The dipole moment μ_z of morpholine from density matrices under an energy cap

Morpholine, C₄H₉NO, has the SMILES C1COCCN1, whose order numbers its heavy atoms. The conformer taken has these (x, y, z) in Å and their images under x → −x: C1 (−1.21, −0.23, 0.58), C2 (−1.17, 0.23, −0.88), O3 (0, −0.24, −1.53), N6 (0, 0.27, 1.25), H on C1 (−1.28, −1.34, 0.60), H on C1 (−2.09, 0.18, 1.08), H on C2 (−2.02, −0.18, −1.44), H on C2 (−1.22, 1.33, −0.91), H on N6 (0, −0.02, 2.22). Ĥ is the Coulomb Hamiltonian of 8 electrons (40 more are frozen) in 8 orbitals: 9a″² 13a′² 14a′² 15a′² of Hartree–Fock (RHF) in cc-pVDZ, and the span of their 4 most occupied MP2 natural virtuals. Its rounded integrals define a finite-basis problem, not the continuum one. Energies are in mEh, with totals counted from E(RHF) = −286.018 Eh. The Fock levels are 9a″ −486 (33% on H), 13a′ −454 (42% on O3), 14a′ −411 (47% on O3), 15a′ −370 (63% on N6), 10a″ 652 (43% on N6), 16a′ 855, 17a′ 941 and 18a′ 956. Percentages are uncertified weights of orbitals on atoms (all H together) and, below, of vectors in excitations i → a of the RHF determinant (only the largest are listed).

ψ is the lowest of 924 ¹A′ states (in Cs), and A is the dipole moment μ_z, Σqz over all charges q, about the centre of nuclear charge (in D). Operators are projected on these states. Enclose ⟨A⟩ in ψ by semidefinite programs over the 616 elements of the one- and two-electron density matrices, given the electron number N, the spin S and an upper bound U on the energy. Bounds are rounded outwards. Widths are taken from the printed bounds; other table entries, intermediate steps and diagnostics use unrounded values.

The one-electron matrix of A has the rounded eigenvalues −6.26, −5.23, −5.21, −0.08, 1.31, 4.58, 5.07, 6.04, and the frozen electrons add 0.09. Filling the unrounded ones from either end with 4 pairs gives A₋ = −33.5 ≤ A ≤ A₊ = 34.1. Shell by shell, RHF gives 0.088 (frozen electrons) − 2×0.564 (9a″) + 2×3.968 (13a′) + 2×1.816 (14a′) − 2×4.482 (15a′) ≈ 1.56. Every state has ⟨O†O⟩ ≥ 0 for O ~ aa (D), a†a† (Q) and a†a (G), and ⟨O†O + OO†⟩ ≥ 0 for aaa (T1). For O ~ a†a that keep its spin and spatial symmetry, the eigenstate ψ also obeys 16 Brillouin equations ⟨[Ĥ, O]⟩ = 0 (B) and, being the lowest, stability, ⟨[O†, [Ĥ, O]]⟩ ≥ 0 (St). So ⟨A⟩ lies between the extremes of A over all density matrices that pass these tests and have ⟨Ĥ⟩ ≤ U; no gap is needed. With U = −27.20, from full CI, verified dual solutions give these intervals, whose widths are in units of 0.0138, the distance from RHF's 1.5635 to the uncertified true 1.5497:
conditions | largest block | seconds | energy ≥ | ⟨A⟩ | width
D and occupations ≤ 2 | 24 | 0.56 | −1849 | [−14.8, 16.5] | 2300
DQ | 24 | 0.67 | −109 | [−0.5, 3.2] | 270
DQG | 40 | 1.6 | −28.06 | [1.36, 1.73] | 27
DQG + B | 40 | 1.2 | −28.06 | [1.512, 1.575] | 4.6
DQG + T1 | 94 | 3.9 | −27.48 | [1.44, 1.65] | 15
DQG + T1 + B | 94 | 4.4 | −27.48 | [1.531, 1.565] | 2.5

B removes 83% of the DQG width. It cannot raise the energy bound, since the relaxed set is closed under orbital rotations. T1 takes the distance from that bound to U from 0.86 to 0.28, for which a square-root law predicts a width of 0.37×√(0.28/0.86) ≈ 0.21; it is 0.21. Keeping occupations between 0 and 2, DQG + B gives [1.47, 1.62] without D, [1.491, 1.587] without Q and [0.4, 2.3] without G.

On states of this N and S, with the squares O†O sorted by O's spin, the DQG certificates read, with rounded multipliers, A − 1.36 ⪰ 0.106(U − Ĥ) + squares, whose mean in ψ includes 67% from singlet G, 17% from triplet G and 7.1% from singlet D; and 1.73 − A ⪰ 0.103(U − Ĥ) + squares, whose mean in ψ includes 67% from singlet G, 17% from triplet G and 6.5% from singlet D. DQG's extreme one-electron density matrices (uncertified) differ most in:
element | of A | at the minimum | in ψ | at the maximum
9a″–10a″ | 1.5 | −0.041 | −0.011 | 0.017
14a′–17a′ | 1.18 | −0.014 | 0.001 | 0.017
13a′–16a′ | 0.87 | −0.006 | 0.006 | 0.018
14a′–16a′ | 0.56 | −0.009 | 0.002 | 0.013
The minimum has |⟨[Ĥ, O]⟩| = 59 for the rotation of 9a″ into 10a″, and a violated doublet T1 condition, led by a(15a′) a(15a′) a(17a′). The maximum has |⟨[Ĥ, O]⟩| = 56 for the rotation of 9a″ into 10a″, and a violated doublet T1 condition, led by a(15a′) a(15a′) a(17a′).

Looser caps give these intervals, beside the extremes over genuine states under the same cap:
cap U | all ¹A′ states (uncertified) | DQG | DQG + B | DQG + B + St
none | – | [−33.5, 34.1] | [−33.3, 33.0] | [−14.8, 15.9]
0 (RHF) | [0.5, 2.5] | [0.4, 2.6] | [1.20, 1.84] | [1.20, 1.84]
−26.8 (CISD) | [1.43, 1.67] | [1.32, 1.77] | [1.504, 1.581] | [1.504, 1.581]
−27.20 (full CI) | [1.538, 1.562] | [1.36, 1.73] | [1.512, 1.575] | [1.512, 1.575]

Under the RHF and CISD caps, DQG + B gives a narrower interval than perfect knowledge of which density matrices belong to states would. With no cap, B and St leave 45% of DQG's interval, and B alone 98%. Every interval contains the RHF value, 1.5635, so the direction of the correlation shift is not decided. ⟨A⟩ is positive, as DQG is the first to prove.